The dipole moment μ_z of SeO₂ from density matrices under an energy cap

SeO₂ lies in the yz plane, with z pointing from Se along the bisector of its two equal bonds. It has Se–O = 1.61 Å and ∠OSeO = 115°. Ĥ is the Coulomb Hamiltonian of 10 electrons (40 more are frozen) in 8 orbitals: 11a₁² 4b₁² 7b₂² 12a₁² 2a₂² of Hartree–Fock (RHF) in cc-pVDZ, and the 3 virtual combinations closest to the STO-3G space. Its rounded integrals define a finite-basis problem, not the continuum one. Energies are in mEh, with totals counted from E(RHF) = −2549.409 Eh. The Fock levels are 11a₁ −624 (62% on O), 4b₁ −589 (54% on O), 7b₂ −500 (100% on O), 12a₁ −467 (73% on O), 2a₂ −465 (100% on O), 5b₁ 29 (54% on Se), 13a₁ 332 (53% on Se) and 8b₂ 372 (62% on Se). Percentages are uncertified weights of orbitals on sets of like atoms and, below, of vectors in excitations i → a of the RHF determinant (only the largest are listed).

ψ is the lowest of 318 ¹A₁ states (in C₂v), and A is the dipole moment μ_z, Σqz over all charges q, about the centre of nuclear charge (in D). Operators are projected on these states. Enclose ⟨A⟩ in ψ by semidefinite programs over the 319 elements of the one- and two-electron density matrices, given the electron number N, the spin S and an upper bound U on the energy. Bounds are rounded outwards. Widths are taken from the printed bounds; other table entries, intermediate steps and diagnostics use unrounded values.

The one-electron matrix of A has the rounded eigenvalues −2.81, −2.59, −2.55, −2.52, −2.28, 0.78, 1.14, 1.59, and the frozen electrons add 12.45. Filling the unrounded ones from either end with 5 pairs gives A₋ = −13.1 ≤ A ≤ A₊ = 9.9. Shell by shell, RHF gives 12.446 (frozen electrons) − 2×0.977 (11a₁) − 2×1.285 (4b₁) − 2×2.497 (7b₂) − 2×0.641 (12a₁) − 2×2.547 (2a₂) ≈ −3.45. Every state has ⟨O†O⟩ ≥ 0 for O ~ aa (D), a†a† (Q) and a†a (G), and ⟨O†O + OO†⟩ ≥ 0 for aaa (T1) and a†aa (T2). For O ~ a†a that keep its spin and spatial symmetry, the eigenstate ψ also obeys 5 Brillouin equations ⟨[Ĥ, O]⟩ = 0 (B) and, being the lowest, stability, ⟨[O†, [Ĥ, O]]⟩ ≥ 0 (St). So ⟨A⟩ lies between the extremes of A over all density matrices that pass these tests and have ⟨Ĥ⟩ ≤ U; no gap is needed. With U = −100.41, from full CI, verified dual solutions give these intervals, whose widths are in units of 0.590, the distance from RHF's −3.448 to the uncertified true −2.858:
conditions | largest block | seconds | energy ≥ | ⟨A⟩ | width
D and occupations ≤ 2 | 13 | 0.13 | −7250 | [−13.1, 9.6] | 38
DQ | 13 | 0.18 | −888 | [−6.6, 8.0] | 25
DQG | 18 | 0.42 | −112 | [−3.7, −1.8] | 3.2
DQG + B | 18 | 0.40 | −112 | [−3.16, −2.31] | 1.4
DQG + T1 + T2 | 132 | 8.3 | −101.32 | [−3.11, −2.59] | 0.88
DQG + T1 + T2 + B | 132 | 6.7 | −101.32 | [−2.97, −2.73] | 0.41

B removes 55% of the DQG width. It cannot raise the energy bound, since the relaxed set is closed under orbital rotations. T1 and T2 take the distance from that bound to U from 11.59 to 0.91, for which a square-root law predicts a width of 1.9×√(0.91/11.59) ≈ 0.53; it is 0.52. Keeping occupations between 0 and 2, DQG + B gives [−3.18, −2.27] without D, [−3.4, −1.8] without Q and [−4.6, 7.1] without G.

On states of this N and S, with the squares O†O sorted by O's spin, the DQG certificates read, with rounded multipliers, A + 3.7 ⪰ 0.0406(U − Ĥ) + squares, whose mean in ψ includes 63% from singlet G, 12% from triplet G and 12% from singlet Q; and −1.8 − A ⪰ 0.0415(U − Ĥ) + squares, whose mean in ψ includes 65% from singlet G, 17% from singlet Q and 9.9% from triplet G. DQG's extreme one-electron density matrices (uncertified) differ most in:
element | of A | at the minimum | in ψ | at the maximum
4b₁–5b₁ | 1.93 | −0.003 | 0.135 | 0.285
5b₁ | −0.38 | 0.118 | 0.144 | 0.258
12a₁–13a₁ | 1.01 | −0.201 | −0.137 | −0.084
2a₂ | −2.55 | 1.925 | 1.900 | 1.831
The minimum has |⟨[Ĥ, O]⟩| = 170 for the rotation of 4b₁ into 5b₁, and a violated doublet T2 condition, led by a†(13a₁) a(8b₂) a(5b₁). The maximum has |⟨[Ĥ, O]⟩| = 170 for the rotation of 4b₁ into 5b₁, and a violated doublet T2 condition, led by a†(13a₁) a(8b₂) a(5b₁).

Looser caps give these intervals, beside the extremes over genuine states under the same cap:
cap U | all ¹A₁ states (uncertified) | DQG | DQG + B | DQG + B + St
none | – | [−13.1, 9.9] | [−10.7, 9.5] | [−6.5, 5.6]
0 (RHF) | [−5.5, −0.1] | [−5.6, 0.2] | [−4.0, −1.1] | [−4.0, −1.1]
−88.5 (CISD) | [−3.8, −1.9] | [−4.1, −1.4] | [−3.4, −2.0] | [−3.4, −2.0]
−100.41 (full CI) | [−2.883, −2.832] | [−3.7, −1.8] | [−3.16, −2.31] | [−3.16, −2.31]

Under the RHF and CISD caps, DQG + B gives a narrower interval than perfect knowledge of which density matrices belong to states would. With no cap, B and St leave 53% of DQG's interval, and B alone 88%. The RHF value, −3.448, is first excluded by DQG + B, and DQG + T1 + T2 + B proves that correlation in this space raises ⟨A⟩ by 0.47 to 0.72 D. ⟨A⟩ is negative, as DQG is the first to prove.